Is the CCSD density matrix that of any state? Formyl cyanide (NCCHO) with C2–N at 1.4 Å, (10e, 9o)

The model geometry is planar Cs, with these bond lengths in Å: C1–O 1.19; C1–C2 1.45; C2–N 1.14; C1–H 1.12. Angles: C1–C2–N 180°, O–C1–C2 127°, H–C1–C2 110°. From there C2–N is set to 1.4 Å, the pieces moving rigidly. H is the Coulomb Hamiltonian of 10 electrons in the 9 natural orbitals of a ¹A′ CASSCF/cc-pVDZ solution, with 9 inner orbitals (9 a′) kept full. This finite model is defined by its integrals in double precision, and its lower bounds say nothing about the continuum.

Orbitals (Cs labels; main atomic weights):
1 (a′): on N; N 2s 86%, C2 2p 8%
2 (a′): σ(C2–N); N 2p 58%, C2 2p 22%
3 (a″): π(C1–O, C1–C2); O 2p 46%, C1 2p 38%
4 (a′): in-plane π(C2–N); N 2p 55%, C2 2p 44%
5 (a″): π(C2–N); N 2p 47%, C2 2p 36%
6 (a″): π*(C2–N); N 2p 42%, C2 2p 32%
7 (a′): in-plane π*(C2–N); C2 2p 53%, N 2p 45%
8 (a″): π*(C1–O, C1–C2); C1 2p 48%, O 2p 23%
9 (a′): σ*(C2–N); N 2p 36%, C2 2s 32%, C2 2p 16%

The determinant Φ with occupations |222220000⟩ lies at −205.4844 hartree. E is H's lowest singlet eigenvalue, in millihartree (mEh) from there, and −E will be called the correlation energy. Which positivity conditions do the CCSD moments break, and does that take the CCSD energy below E?

Energy bounds are rounded outwards (lower ones down, upper ones up), and the Hartree–Fock, MP2, CCSD and CCSD(T) energies towards E. The bounds' gaps, and the percentages that follow, come from the printed numbers.

⟨H⟩ is linear in the one- and two-electron density matrices (the moments), so its minimum under conditions that every state obeys is a lower bound, here certified in interval arithmetic. The minimizing moments are called the optimum. With annihilators a, occupations n = a†a and their total N, ⟨B†B⟩ ≥ 0 for any linear combination B of monomials aa (D), a†a† (Q) or a†a (G). For aaa (T1) or a†aa (T2), the three-electron terms cancel in ⟨B†B + BB†⟩ ≥ 0. The moments are spin-invariant, and obey the sum rules ⟨X(N − 10)⟩ = ⟨XS_z⟩ = 0 for X = 1 or a†a.

Full CI (2,676 ¹A′ functions) gives a state Ψ with the leading weights |222220000⟩ 0.832, |222020200⟩ 0.027, |222202000⟩ 0.025, |222111100⟩ 0.022, |221211010⟩ 0.015, |212120101⟩ 0.011. Ψ proves E ≤ −220.57 and is numerically exact, so a lower bound's gap to that is its own slack. MP2, CCSD (iterated from the CISD amplitudes) and CCSD(T) are floating-point values for the same H, on the restricted Hartree–Fock solution that Φ relaxes to. Its HOMO–LUMO gap is 0.52 hartree. In mEh from Φ, it lies at −0.96, MP2 at −211.38, CCSD at −214.78 and CCSD(T) at −216.56.

The CCSD moments are symmetrized matrix elements between its left (Λ) and right states. They obey the sum rules and give its energy, but since the two states differ, squares need not be positive. Like the optima, they are uncertified. In this selection, n with no arrow counts both spins, and S is an orbital's spin.
rounded mean of | Ψ | CCSD | DQG+T1+T2 | DQG
n₁ | 1.992 | 1.993 | 1.992 | 1.984
n₂ | 1.959 | 1.962 | 1.958 | 1.951
n₃ | 1.924 | 1.926 | 1.924 | 1.921
n₄ | 1.886 | 1.895 | 1.882 | 1.868
n₅ | 1.873 | 1.881 | 1.869 | 1.851
n₆ | 0.140 | 0.130 | 0.144 | 0.177
n₇ | 0.117 | 0.108 | 0.121 | 0.132
n₈ | 0.067 | 0.065 | 0.068 | 0.070
n₉ | 0.041 | 0.039 | 0.043 | 0.046
a†₇↑a†₇↓a₄↓a₄↑ | −0.173 | −0.171 | −0.176 | −0.182
a†₆↑a†₆↓a₅↓a₅↑ | −0.163 | −0.161 | −0.165 | −0.193
a†₈↑a†₈↓a₃↓a₃↑ | −0.105 | −0.107 | −0.106 | −0.128
S₄·S₇ | −0.021 | −0.017 | −0.020 | −0.022
S₆·S₈ | −0.019 | −0.019 | −0.019 | −0.017

An eigenvalue is the least value of a condition's mean square over B with coefficients of norm 1. For the CCSD moments:
condition | eigenvalue | its operator B
D | −0.00091 | 0.76 a₇↓a₇↑ − 0.46 a₆↓a₆↑ − 0.30 a₈↓a₆↑ + 0.30 a₈↑a₆↓ + 0.13 a₄↓a₄↑ + …
Q | −0.0010 | 0.69 a†₄↑a†₄↓ − 0.60 a†₅↑a†₅↓ − 0.26 a†₃↑a†₅↓ + 0.26 a†₃↓a†₅↑ + 0.11 a†₇↑a†₇↓ + …
G | −0.00076 | 0.49 a†₄↑a₇↑ − 0.49 a†₄↓a₇↓ − 0.38 a†₅↑a₆↑ + 0.38 a†₅↓a₆↓ − 0.24 a†₅↑a₈↑ + …
T1 | −0.00066 | 0.66 a₇↓a₇↑a₁↑ − 0.57 a₆↓a₆↑a₁↑ − 0.30 a₈↓a₆↑a₁↑ + 0.29 a₈↑a₆↓a₁↑ − 0.11 a₈↓a₈↑a₁↑ + …
T2 | −0.0019 | 0.31 n₆↓a₆↑ + 0.29 n₈↓a₆↑ + 0.23 a†₄↑a₇↑a₅↑ + 0.21 n₇↓a₆↑ + 0.20 n₉↑a₆↑ + …

CCSD violates D, for example on orbitals 2 [σ(C2–N)], 4 [in-plane π(C2–N)], 7 [in-plane π*(C2–N)] and 9 [σ*(C2–N)]. Take B₁ = a₄↑a₂↑ and B₂ = a₉↑a₇↑.
rounded mean of | Ψ | CCSD
B₁†B₁ = n₂↑n₄↑ | 0.92586 | 0.92958
B₂†B₂ = n₇↑n₉↑ | 0.00317 | 0.00109
B₁†B₂ = a†₂↑a†₄↑a₉↑a₇↑ | −0.03611 | −0.03314
In the last column the cross term's size exceeds the Cauchy–Schwarz limit √(0.92958×0.00109) = 0.03183. For B = B₁ + 24B₂, ⟨B†B⟩ = 0.92958 + 576×0.00109 − 48×0.03314 = −0.03330, against 1.01850 in Ψ.

CCSD violates Q, for example on orbitals 2 [σ(C2–N)], 4 [in-plane π(C2–N)] and 7 [in-plane π*(C2–N)]. Take B₁ = a†₇↑a†₇↓, B₂ = a†₄↑a†₄↓ and B₃ = a†₂↑a†₂↓.
rounded mean of | Ψ | CCSD
B₁†B₁ = (1−n₇↑)(1−n₇↓) = 1 − n₇↑ − n₇↓ + n₇↑n₇↓ | 0.9198 | 0.9252
B₂†B₂ = (1−n₄↑)(1−n₄↓) = 1 − n₄↑ − n₄↓ + n₄↑n₄↓ | 0.0350 | 0.0315
B₃†B₃ = (1−n₂↑)(1−n₂↓) = 1 − n₂↑ − n₂↓ + n₂↑n₂↓ | 0.0072 | 0.0062
B₁†B₂ = a₇↓a₇↑a†₄↑a†₄↓ = a†₄↑a†₄↓a₇↓a₇↑ | −0.1732 | −0.1712
B₁†B₃ = a₇↓a₇↑a†₂↑a†₂↓ = a†₂↑a†₂↓a₇↓a₇↑ | −0.0215 | −0.0204
B₂†B₃ = a₄↓a₄↑a†₂↑a†₂↓ = a†₂↑a†₂↓a₄↓a₄↑ | 0.0057 | 0.0056
For B = B₁ + 6B₂ − 2B₃, the last column gives ⟨B†B⟩ = 0.9252 + 36×0.0315 + 4×0.0062 − 12×0.1712 + 4×0.0204 − 24×0.0056 = −0.0232, against 0.0794 in Ψ.

CCSD violates G, for example on orbitals 2 [σ(C2–N)], 4 [in-plane π(C2–N)], 7 [in-plane π*(C2–N)] and 9 [σ*(C2–N)]. Take B₁ = a†₉↑a₄↓, B₂ = a†₇↑a₂↓ and B₃ = a†₄↑a₉↓.
rounded mean of | Ψ | CCSD
B₁†B₁ = n₄↓(1−n₉↑) = n₄↓ − n₄↓n₉↑ | 0.92914 | 0.93276
B₂†B₂ = n₂↓(1−n₇↑) = n₂↓ − n₂↓n₇↑ | 0.92802 | 0.93216
B₃†B₃ = (1−n₄↑)n₉↓ = n₉↓ − n₄↑n₉↓ | 0.00664 | 0.00468
B₁†B₂ = a†₄↓a₉↑a†₇↑a₂↓ = −a†₄↓a†₇↑a₉↑a₂↓ | −0.00265 | −0.00264
B₁†B₃ = a†₄↓a₉↑a†₄↑a₉↓ = −a†₄↑a†₄↓a₉↓a₉↑ | 0.01974 | 0.01980
B₂†B₃ = a†₂↓a₇↑a†₄↑a₉↓ = a†₂↓a†₄↑a₉↓a₇↑ | −0.06712 | −0.06493
For B = B₁ − 3B₂ − 39B₃, the last column gives ⟨B†B⟩ = 0.93276 + 9×0.93216 + 1521×0.00468 + 6×0.00264 − 78×0.01980 − 234×0.06493 = −0.28170, against 2.15086 in Ψ.

The lower bounds L are:
conditions | L | gap over −E | seconds
DQ | −1763.50 | 700% | 0.5
DQG | −238.59 | 8.2% | 1.4
DQG+T1 | −231.09 | 4.8% | 2.0
DQG+T1+T2 | −222.74 | 0.98% | 19
Each comes with an identity ⟨H⟩ − L = a sum of squares, which holds for any moments that obey the sum rules. Split by condition, the certificates found give, in mEh:
certificate | moments | D | Q | G | T1 | T2 | rounding | ⟨H⟩ − L
DQ | Ψ | 182.79 | 1360.14 | – | – | – | 0.00 | 1542.93
DQ | CCSD | 182.74 | 1365.98 | – | – | – | 0.00 | 1548.72
DQG | Ψ | 1.14 | 3.31 | 13.56 | – | – | 0.01 | 18.02
DQG | CCSD | 1.07 | 3.65 | 19.08 | – | – | 0.01 | 23.81
DQG+T1 | Ψ | 0.07 | 0.54 | 6.06 | 3.85 | – | 0.00 | 10.52
DQG+T1 | CCSD | 0.02 | 0.90 | 12.64 | 2.75 | – | 0.00 | 16.31
DQG+T1+T2 | Ψ | 0.00 | 0.03 | 0.59 | 0.00 | 1.54 | 0.01 | 2.17
DQG+T1+T2 | CCSD | 0.00 | 0.21 | 3.34 | 0.02 | 4.39 | 0.00 | 7.96

CCSD is at least 5.79 mEh above E (about 2.6% of −E), although no state has its moments. CCSD(T) is at least 4.01 mEh above E (about 1.8% of −E). MP2 is at least 9.19 mEh above E (about 4.2% of −E).